Testing the correlations of four spins 3/2

Let Cᵢⱼ = 4⟨Sᵢ·Sⱼ⟩, with ħ = 1. Does any state have these values?
  (a) C₁₂ = −4.5, C₁₃ = −10, C₁₄ = −0.5, C₂₃ = −1.5, C₂₄ = −10.5, C₃₄ = −3.3
  (b) C₁₂ = −3.8, C₁₃ = −8.3, C₁₄ = −6.2, C₂₃ = −4.8, C₂₄ = −11.3, C₃₄ = −2.3
  (c) C₁₂ = −10, C₁₃ = −5.5, C₁₄ = −1.5, C₂₃ = −0.5, C₂₄ = −4.2, C₃₄ = −8.7
  (d) C₁₂ = −0.5, C₁₃ = −6.5, C₁₄ = −7.4, C₂₃ = −8.5, C₂₄ = −6, C₃₄ = −1.5

(a) Each lies in a pair's range, [−15, 9]. The total spin S of a group fixes Σ Sᵢ·Sⱼ over its pairs at [S(S+1) − Σ s(s+1)]/2, and two groups with largest spins a ≥ b have a scalar product of at least −b(a + 1). So sums of C have floors, which the tables test on each group of sites.

For three sites, the sum over all pairs is at least 4·(3/4 − 3·(15/4))/2, at S = 1/2. The sum from each site in turn to the rest, such as C₁₂ + C₁₃, is at least 4·(−3/2)·4.
sites | all pairs ≥ −21 | each site with the rest ≥ −24
1 2 3 | −16 | −14.5, −6, −11.5
1 2 4 | −15.5 | −5, −15, −11
1 3 4 | −13.8 | −10.5, −13.3, −3.8
2 3 4 | −15.3 | −12, −4.8, −13.8

For four sites, the sum over all pairs is at least 4·(0 − 4·(15/4))/2, at S = 0. The sum from each site in turn to the rest, such as C₁₂ + C₁₃ + C₁₄, is at least 4·(−3/2)·(11/2). The three ways of splitting them into two pairs give sums such as C₁₃ + C₁₄ + C₂₃ + C₂₄, of at least 4·(−3)·4.
sites | all pairs ≥ −30 | each site with the rest ≥ −33 | two against two ≥ −48
1 2 3 4 | −30.3 | −15, −16.5, −14.8, −14.3 | −22.5, −9.8, −28.3

So no state has them: C₁₂ + C₁₃ + C₁₄ + C₂₃ + C₂₄ + C₃₄ = −4.5 − 10 − 0.5 − 1.5 − 10.5 − 3.3 = −30.3 is 1.0% beyond its floor.

(b) Each lies in a pair's range, [−15, 9].

sites | all pairs ≥ −21 | each site with the rest ≥ −24
1 2 3 | −16.9 | −12.1, −8.6, −13.1
1 2 4 | −21.3 | −10, −15.1, −17.5
1 3 4 | −16.8 | −14.5, −10.6, −8.5
2 3 4 | −18.4 | −16.1, −7.1, −13.6

So no state has them: C₁₂ + C₁₄ + C₂₄ = −3.8 − 6.2 − 11.3 = −21.3 is 1.4% beyond its floor.

(c) Each lies in a pair's range, [−15, 9].

sites | all pairs ≥ −21 | each site with the rest ≥ −24
1 2 3 | −16 | −15.5, −10.5, −6
1 2 4 | −15.7 | −11.5, −14.2, −5.7
1 3 4 | −15.7 | −7, −14.2, −10.2
2 3 4 | −13.4 | −4.7, −9.2, −12.9

For four sites, the sum over all pairs is at least 4·(0 − 4·(15/4))/2, at S = 0. The sum from each site in turn to the rest, such as C₁₂ + C₁₃ + C₁₄, is at least 4·(−3/2)·(11/2). The three ways of splitting them into two pairs give sums such as C₁₃ + C₁₄ + C₂₃ + C₂₄, of at least 4·(−3)·4.
sites | all pairs ≥ −30 | each site with the rest ≥ −33 | two against two ≥ −48
1 2 3 4 | −30.4 | −17, −14.7, −14.7, −14.4 | −11.7, −20.7, −28.4

So no state has them: C₁₂ + C₁₃ + C₁₄ + C₂₃ + C₂₄ + C₃₄ = −10 − 5.5 − 1.5 − 0.5 − 4.2 − 8.7 = −30.4 is 1.3% beyond its floor.

(d) Each lies in a pair's range, [−15, 9].

sites | all pairs ≥ −21 | each site with the rest ≥ −24
1 2 3 | −15.5 | −7, −9, −15
1 2 4 | −13.9 | −7.9, −6.5, −13.4
1 3 4 | −15.4 | −13.9, −8, −8.9
2 3 4 | −16 | −14.5, −10, −7.5

sites | all pairs ≥ −30 | each site with the rest ≥ −33 | two against two ≥ −48
1 2 3 4 | −30.4 | −14.4, −15, −16.5, −14.9 | −28.4, −17.9, −14.5

So no state has them: C₁₂ + C₁₃ + C₁₄ + C₂₃ + C₂₄ + C₃₄ = −0.5 − 6.5 − 7.4 − 8.5 − 6 − 1.5 = −30.4 is 1.3% beyond its floor.